Six strictly correlated electrons in a Gaussian dot with a Gaussian core

In the continuous plane, six electrons have a density ρ that is the sum of a part ∝ exp(−r²), holding 1.5, and a part ∝ exp(−r²/25), holding 4.5. Pairs at distance d repel with w = 1/√(d² + 1). V is the least mean repulsion of any plan, a joint distribution of the 6 positions with density ρ.

Bounds on V are rounded outwards (lower ones down, upper ones up), and percentages come from the printed numbers.

A first bound uses only ∫r²ρ = 1.5·1 + 4.5·25 = 114. As Σ_{i<j} d² = 6Σ|r_i|² − |Σr_i|², the mean d² of the 15 pairs is at most (2/5)·114 = 45.6, and since w is falling and convex in d², V is at least 15 times w at that d²: V ≥ 2.19.

Upper bounds. The mean number N(r) within r is 1, 2, … at r = 0.916, 1.82, 3.18, 4.50, 6.13. Cut ρ into 2400 thin annuli of equal weight, deal them into 400 equally likely configurations, optimize each one's angles and rotate it at random. Placing electrons at N(r) = t, 1 + t, 2 + t, … for 0 < t < 1 gives V ≤ 3.11848, the zigzag t, 2 − t, 2 + t, 4 − t, 4 + t, … gives 3.08290, and annealing the deal gives 3.08088 (6 s).

Lower bounds. Suppose w ≥ g = u(r) + u(r′) + Σ_{l≤L} K_l(r, r′) cos lθ at all radii and mutual angles θ, where each kernel K_l is positive semidefinite. Summed over all pairs and self-pairs, its term is a sum of squared multipole moments, which average at least those of ρ (zero for l > 0). So V ≥ 5∫ρu + ½∬ρρK₀ − ½Σ∫ρK_l(r, r). A semidefinite program finds g in 18 radial splines, and interval arithmetic checks it everywhere, lowering it slightly where needed. Gaps to the best plan are relative to its repulsion:
L | unknowns | V ≥ | gap | time | g at r = r′ = 3.2
0 | 171 | 2.66529 | 13% | 6 s | 0.154
1 | 342 | 3.03781 | 1.4% | 9 s | 0.210 + 0.065 cos θ
2 | 513 | 3.07895 | 0.063% | 9 s | 0.233 + 0.097 cos θ + 0.018 cos 2θ
3 | 684 | 3.07901 | 0.061% | 12 s | 0.233 + 0.097 cos θ + 0.018 cos 2θ
4 | 855 | 3.07910 | 0.058% | 13 s | 0.233 + 0.097 cos θ + 0.018 cos 2θ
Terms of g under 0.0005 in size are left out.

So 3.07910 ≤ V ≤ 3.08088. What follows is uncertified.

The bound's derivative approximates the Kantorovich potential v = δV/δρ; a trap −v would balance the repulsion. The last three columns are averages over the best plan, for an electron at r and for the count within r:
r | N(r) | ρ | v − v(8.8) | outward force | distance to nearest neighbour | count's variance
0.35 | 0.19 | 0.48 | 1.29 | 0.17 | 2.0 | 0.16
0.66 | 0.61 | 0.37 | 1.23 | 0.22 | 1.8 | 0.24
1 | 1.12 | 0.23 | 1.14 | 0.26 | 1.8 | 0.24
1.4 | 1.63 | 0.12 | 1.04 | 0.28 | 2.0 | 0.27
2.1 | 2.21 | 0.054 | 0.850 | 0.26 | 2.2 | 0.18
2.8 | 2.71 | 0.042 | 0.685 | 0.22 | 2.9 | 0.24
3.5 | 3.24 | 0.035 | 0.546 | 0.18 | 3.5 | 0.18
4.2 | 3.78 | 0.028 | 0.431 | 0.15 | 4.0 | 0.17
5 | 4.34 | 0.021 | 0.322 | 0.12 | 4.5 | 0.45
5.9 | 4.88 | 0.014 | 0.220 | 0.10 | 5.2 | 0.10
7.1 | 5.40 | 0.0076 | 0.113 | 0.078 | 6.1 | 0.24
8.8 | 5.80 | 0.0026 | 0 | 0.056 | 7.6 | 0.16

How closely the rounded series for g follow w at r = r′ = 3.2:
θ | w | L = 1 | L = 2 | L = 4
15° | 0.767 | 0.273 | 0.342 | 0.342
30° | 0.517 | 0.266 | 0.326 | 0.326
45° | 0.378 | 0.256 | 0.302 | 0.302
60° | 0.298 | 0.243 | 0.273 | 0.273
75° | 0.249 | 0.227 | 0.243 | 0.243
90° | 0.216 | 0.210 | 0.215 | 0.215
105° | 0.193 | 0.193 | 0.192 | 0.192
120° | 0.178 | 0.178 | 0.176 | 0.176
150° | 0.160 | 0.154 | 0.158 | 0.158
180° | 0.154 | 0.145 | 0.154 | 0.154

Each program's dual is a relaxed pair distribution. In any plan 6 + 2⟨Σ_{i<j} cos lθ⟩ is a mean square, but these distributions need to keep it nonnegative only for l ≤ L:
l | L = 1 | L = 2 | L = 4 | plan
1 | 0.5 | 0.1 | 0.1 | 0.02
2 | −17 | 3 | 3 | 2.8
3 | 16 | −0.5 | 0.8 | 0.2
4 | 20 | 19 | 20 | 19
5 | −4 | −4 | −1.5 | 1.0
6 | 2.0 | 5 | 9 | 8

Some of the plan's configurations, as radii and angles from the outermost, with their repulsion before rounding:
9.7 at 0°, 4.4 at 128°, 3.8 at 215°, 2.2 at 304°, 1.9 at 49°, 0.25 at 184°: repulsion 3.05
8.2 at 0°, 4.7 at 157°, 4.1 at 247°, 2.3 at 73°, 1.5 at 328°, 0.44 at 179°: repulsion 3.08
7.4 at 0°, 5.2 at 169°, 3.8 at 260°, 2.7 at 83°, 1.2 at 343°, 0.59 at 181°: repulsion 3.10
6.8 at 0°, 5.6 at 173°, 3.6 at 265°, 2.9 at 86°, 1.0 at 351°, 0.72 at 181°: repulsion 3.09
6.3 at 0°, 6.2 at 176°, 3.4 at 268°, 3.1 at 88°, 0.86 at 355°, 0.85 at 181°: repulsion 3.09